Free energy of the Blume–Capel model on the checkerboard lattice

The infinite checkerboard lattice has sites A and B in each cell (x,y). The bonds are A–A(1,0), A–B, A–B(1,0), A–B(0,−1), A–B(1,−1), B–B(0,1) and their translates, where a bare letter means cell 0. Each site has a spin σ = +1, 0 or −1. The Boltzmann weight has a factor (2/3)^(σᵢσⱼ) for each bond. Z sums these weights on a box of N sites with free boundaries. Bound p = lim (ln Z)/N, which is −βf per site.

Bounds are rounded outwards (lower ones down, upper ones up). Gaps and percentages come from the printed numbers.

The best product state found is uniform. Its mean log weight is zero, so its entropy gives p ≥ 1.0986 (Gibbs–Bogoliubov).

Order the sites by y, then x, then letter, and write the weight as a product of one factor W per site, which depends on that site and on a few earlier ones, its shield. Summing over the last site turns its W into a number R(shield), and so on backwards, so each site multiplies Z by between min R and max R. Moving a positive factor from some sites in one W to their translates in another leaves p unchanged, and can make R more even. Each site is numbered 0, and its shield 1, 2, … is the first k of its list.
A: A(−1,0), B(1,−1), B(0,−1), B(2,−1), B(−1,0), B(3,−1), B(−2,0), B(4,−1)
B: A, A(−1,0), B(0,−1), B(−1,0), B(−2,0), B(1,−1), B(2,−1), B(−3,0)
Shield states are listed up to reversing all spins.

With nothing moved, only the sites that interact with site 0 matter.
A: W = (2/3)^(σ₀σ₁ + σ₀σ₂ + σ₀σ₃), so R(+++) = 8/27 + 1 + 27/8 = 1009/216, R(++0) = R(+0+) = R(0++) = 4/9 + 1 + 9/4 = 133/36, R(+0−) = R(+−0) = R(0+−) = R(000) = 3, and otherwise R = 19/6.
B: W = (2/3)^(σ₀σ₁ + σ₀σ₂ + σ₀σ₃), so R(+++) = 8/27 + 1 + 27/8 = 1009/216, R(++0) = R(+0+) = R(0++) = 4/9 + 1 + 9/4 = 133/36, R(+0−) = R(+−0) = R(0+−) = R(000) = 3, and otherwise R = 19/6.
Hence 3 × 3 ≤ e^(2p) ≤ 1009/216 × 1009/216, and 1.098 ≤ p ≤ 1.542.

At k = 3, move factors from 2 of B to 0 of A; 3 of B to 0 of B; 1,3 of A to 0,2 of A; 1,2 of B to 0,1 of A; 1,3 of B to 0,3 of A and 2,3 of B to 0,2 of A.
A: W = (2/3)^(σ₀σ₁ + σ₀σ₂ + σ₀σ₃) · (19/18)^(σ₀²) · (11/10)^(σ₀σ₂ − σ₁σ₃) · (10/9)^(σ₀σ₁ + σ₀σ₂ + σ₀σ₃), so R(+++) = 0.429 + 0.909 + 2.146 = 3.484, R(++0) = R(0++) = 3.386, R(++−) = R(+−−) = 3.471, R(+0+) = 3.184, R(+00) = R(00+) = 3.207, R(+0−) = 3.422, R(+−+) = 0.646 + 0.909 + 1.425 = 2.980, R(+−0) = R(0+−) = 3.121, R(0+0) = 3.156, R(000) = 3.111.
B: W = (2/3)^(σ₀σ₁ + σ₀σ₂ + σ₀σ₃) · (18/19)^(σ₂²) · (18/17)^(σ₀² − σ₃²) · (9/10)^(σ₁σ₂ + σ₁σ₃ + σ₂σ₃), so R(+++) = 3.188, R(++0) = 3.285, R(++−) = R(+−+) = R(+−−) = 3.275, R(+0+) = 3.275, R(+00) = 0.706 + 1 + 1.588 = 3.294, R(+0−) = 3.272, R(+−0) = 3.282, R(0++) = 3.103, R(0+0) = 3.121, R(0+−) = 2×1.0526 + 0.9942 ≈ 3.099, R(00+) = 3.111, R(000) = 3.118.
Hence, rounding outwards, 2.980 × 3.099 ≤ e^(2p) ≤ 3.485 × 3.295, and 1.111 ≤ p ≤ 1.221.

Next, arbitrary moved factors are optimized for each side separately, the lower one by a local search. The upper bound is then the Markov entropy decomposition, which replaces the entropy per site by that of a site given its shield. Gaps are relative to Δ = p − 1.0986, the gain over uniformly random states, which is 0.0826 at the midpoint of the best bounds.
k | shield states | p ≥ | p ≤ | gap/Δ | time
3 | 28 | 1.156 | 1.197 | 50% | 0.07 s
4 | 82 | 1.173 | 1.188 | 18% | 0.09 s
5 | 244 | 1.174 | 1.187 | 16% | 0.2 s
6 | 730 | 1.1793 | 1.1829 | 4.4% | 0.4 s
7 | 2,188 | 1.1802 | 1.1821 | 2.3% | 3 s
8 | 6,562 | 1.18078 | 1.18162 | 1.0% | 19 s

Adding B(3,−1) for A and B(1,−1) for B at k = 6 divides the gap by 3.6, while adding B(−1,0) for A and B(−2,0) for B at k = 5 removes 13% of it. The Bethe approximation, 1.2178, lies 44% of Δ above the best upper bound. At k = 5, the upper bound is 1.542 with nothing moved, 1.455 with one-site factors, 1.188 with pairs and 1.187 with triples, as with all factors.

The local distribution that attains the k = 8 upper bound has, uncertified, ⟨σᵢσⱼ⟩ = −0.121 and ⟨σᵢ²⟩ = 0.711, against 0 and 0.667 in the product state. With an added weight w^(σᵢ²) for each site, the bounds on p are these.
w | product state ≥ | k = 5 ≥ | k = 5 ≤
4/5 | 0.955 | 1.022 | 1.033
7/8 | 1.011 | 1.082 | 1.093
10/11 | 1.035 | 1.108 | 1.120
1 | 1.098 | 1.174 | 1.187
11/10 | 1.163 | 1.243 | 1.256
8/7 | 1.189 | 1.271 | 1.284
5/4 | 1.252 | 1.337 | 1.351